Replacing the long-range repulsion in a 12-dot piece of the triangular lattice by a short-range lower bound

The dots, with one orbital each, lie on a triangular grid:

           1
 2   3       4   5
   6   7   8       9  10
                11  12

The 15 nearest-neighbour bonds are 2–3, 4–5, 6–7–8, 9–10, 11–12, 1–4, 2–6, 3–6, 3–7, 4–8, 5–9, 9–11, 9–12 and 10–12. The Hamiltonian is H = −t Σ hᵢⱼ + U Σ nᵢ↑nᵢ↓ + Σ Vᵢⱼnᵢnⱼ, where hᵢⱼ = Σσ (c†ᵢσ cⱼσ + h.c.) hops along a bond. Here t = 1 and U = 4, so energies are in units of t. The last sum has each pair of dots once. At r spacings apart, Vᵢⱼ is 2/r rounded to 0.01.

E₀ is the lowest energy of this finite extended Hubbard model with three electrons. How much of the repulsion can a short-range model keep, while staying below it as an operator?

Bounds are rounded outwards (lower ones down, upper ones up), and the uniform repulsion W is rounded down. Errors come from the printed numbers.

Up to one-body terms the repulsion is ½Σᵢⱼ Vᵢⱼnᵢnⱼ, with Vᵢᵢ = U. Some of its rows are:
dot 1: 4.00, 0.76, 1.15, 2.00, 1.15, 0.76, 1.00, 1.15, 0.76, 0.58, 0.67, 0.55
dot 2: 0.76, 4.00, 2.00, 0.67, 0.50, 2.00, 1.15, 0.76, 0.44, 0.36, 0.46, 0.38
dot 3: 1.15, 2.00, 4.00, 1.00, 0.67, 2.00, 2.00, 1.15, 0.55, 0.44, 0.58, 0.46
dot 4: 2.00, 0.67, 1.00, 4.00, 2.00, 0.76, 1.15, 2.00, 1.15, 0.76, 1.00, 0.76
dot 5: 1.15, 0.50, 0.67, 2.00, 4.00, 0.55, 0.76, 1.15, 2.00, 1.15, 1.15, 1.00
dot 6: 0.76, 2.00, 2.00, 0.76, 0.55, 4.00, 2.00, 1.00, 0.50, 0.40, 0.55, 0.44

Put xᵢ = nᵢ − ρᵢ, with ρ = (0.08, 0.24, 0.31, 0.25, 0.2, 0.34, 0.22, 0.12, 0.41, 0.25, 0.21, 0.37) rounded from the density of H's numerical ground state, so that Σxᵢ = 0; all eigenvalues below are on such neutral vectors. If V − W is positive semidefinite on them, dropping ½x·(V − W)x can only lower the energy. This is Onsager's argument, and it leaves the repulsion W and a one-body potential. The simpler model's ground state, tried in the full H, also gives an upper bound. A uniform on-site W can be as large as V's least eigenvalue, 1.274, whose charge pattern is (0.17, −0.21, 0.18, −0.51, 0.32, 0.23, −0.46, 0.45, −0.25, 0.03, 0.01, 0.05). With W = 1.27, the dropped term's mean in H's numerical ground state is spread over V's eigenvectors as follows.

eigenvalue v | ⟨x²⟩ along it | ½(v − 1.27)⟨x²⟩
1.274 | 0.2193 | 0.0004
1.432 | 0.2812 | 0.023
1.565 | 0.2591 | 0.038
1.773 | 0.2975 | 0.075
1.969 | 0.3154 | 0.110
2.242 | 0.2042 | 0.099
2.788 | 0.2177 | 0.165
2.878 | 0.1682 | 0.135
3.506 | 0.1594 | 0.178
5.096 | 0.1115 | 0.213
7.888 | 0.0539 | 0.178

A small semidefinite program then chooses, for each of three ranges, a W that is positive semidefinite on neutral vectors and makes that mean nearly least, and V − W ⪰ 0 is checked exactly after rounding. The longest-ranged W is not shown. The table has each entry where some W isn't 0.

dot or pair | V | W on-site | W up to one bond
1 | 4.00 | 2.15 | 2.42
2 | 4.00 | 1.36 | 3.07
3 | 4.00 | 1.91 | 2.36
4 | 4.00 | 0.96 | 2.45
5 | 4.00 | 1.50 | 2.48
6 | 4.00 | 1.88 | 2.94
7 | 4.00 | 0.77 | 2.35
8 | 4.00 | 1.32 | 2.10
9 | 4.00 | 1.39 | 2.61
10 | 4.00 | 1.52 | 2.70
11 | 4.00 | 1.35 | 2.67
12 | 4.00 | 1.74 | 3.15
1–4 | 2.00 | 0 | 0.84
2–3 | 2.00 | 0 | 0.81
2–6 | 2.00 | 0 | 1.07
3–6 | 2.00 | 0 | 0.75
3–7 | 2.00 | 0 | 0.46
4–5 | 2.00 | 0 | 0.71
4–8 | 2.00 | 0 | 0.53
5–9 | 2.00 | 0 | 0.68
6–7 | 2.00 | 0 | 0.74
7–8 | 2.00 | 0 | 0.62
9–10 | 2.00 | 0 | 0.79
9–11 | 2.00 | 0 | 0.78
9–12 | 2.00 | 0 | 0.95
10–12 | 2.00 | 0 | 1.01
11–12 | 2.00 | 0 | 1.00

Each interacting model's energy is certified by Cholesky factorization in every spin sector, in about 0.05 s. The best determinant found gives −4.911, which is 0.107 above the last row's upper bound. Errors are measured from that bound, as shares of this correlation energy.

W | largest eigenvalue of V − W | dropped term's mean in H's state | Σ⟨nᵢ↑nᵢ↓⟩ in the simpler model | E₀ ≥ | E₀ ≤ | lower bound's error
none (Hartree) | 7.89 | 2.669 | 0.22 | −8.075 | −4.534 | 2857%
uniform on-site | 6.62 | 1.214 | 0.16 | −6.471 | −4.748 | 1358%
on-site | 6.37 | 0.976 | 0.14 | −6.227 | −4.768 | 1130%
up to one bond | 3.11 | 0.269 | 0.09 | −5.330 | −4.968 | 292%
up to two bonds | 0.94 | 0.130 | 0.07 | −5.153 | −5.014 | 126%
all of V | 0.00 | 0.000 | 0.07 | −5.019 | −5.018 | –

Cutting V off in the fluctuations x, while keeping the one-body potential, isn't safe. Taking U alone or U and the bonds' Vᵢⱼ as W leaves least eigenvalues of −2.73 and −2.73 in V − W, and gives energies of about −3.243 and −4.708, both above E₀.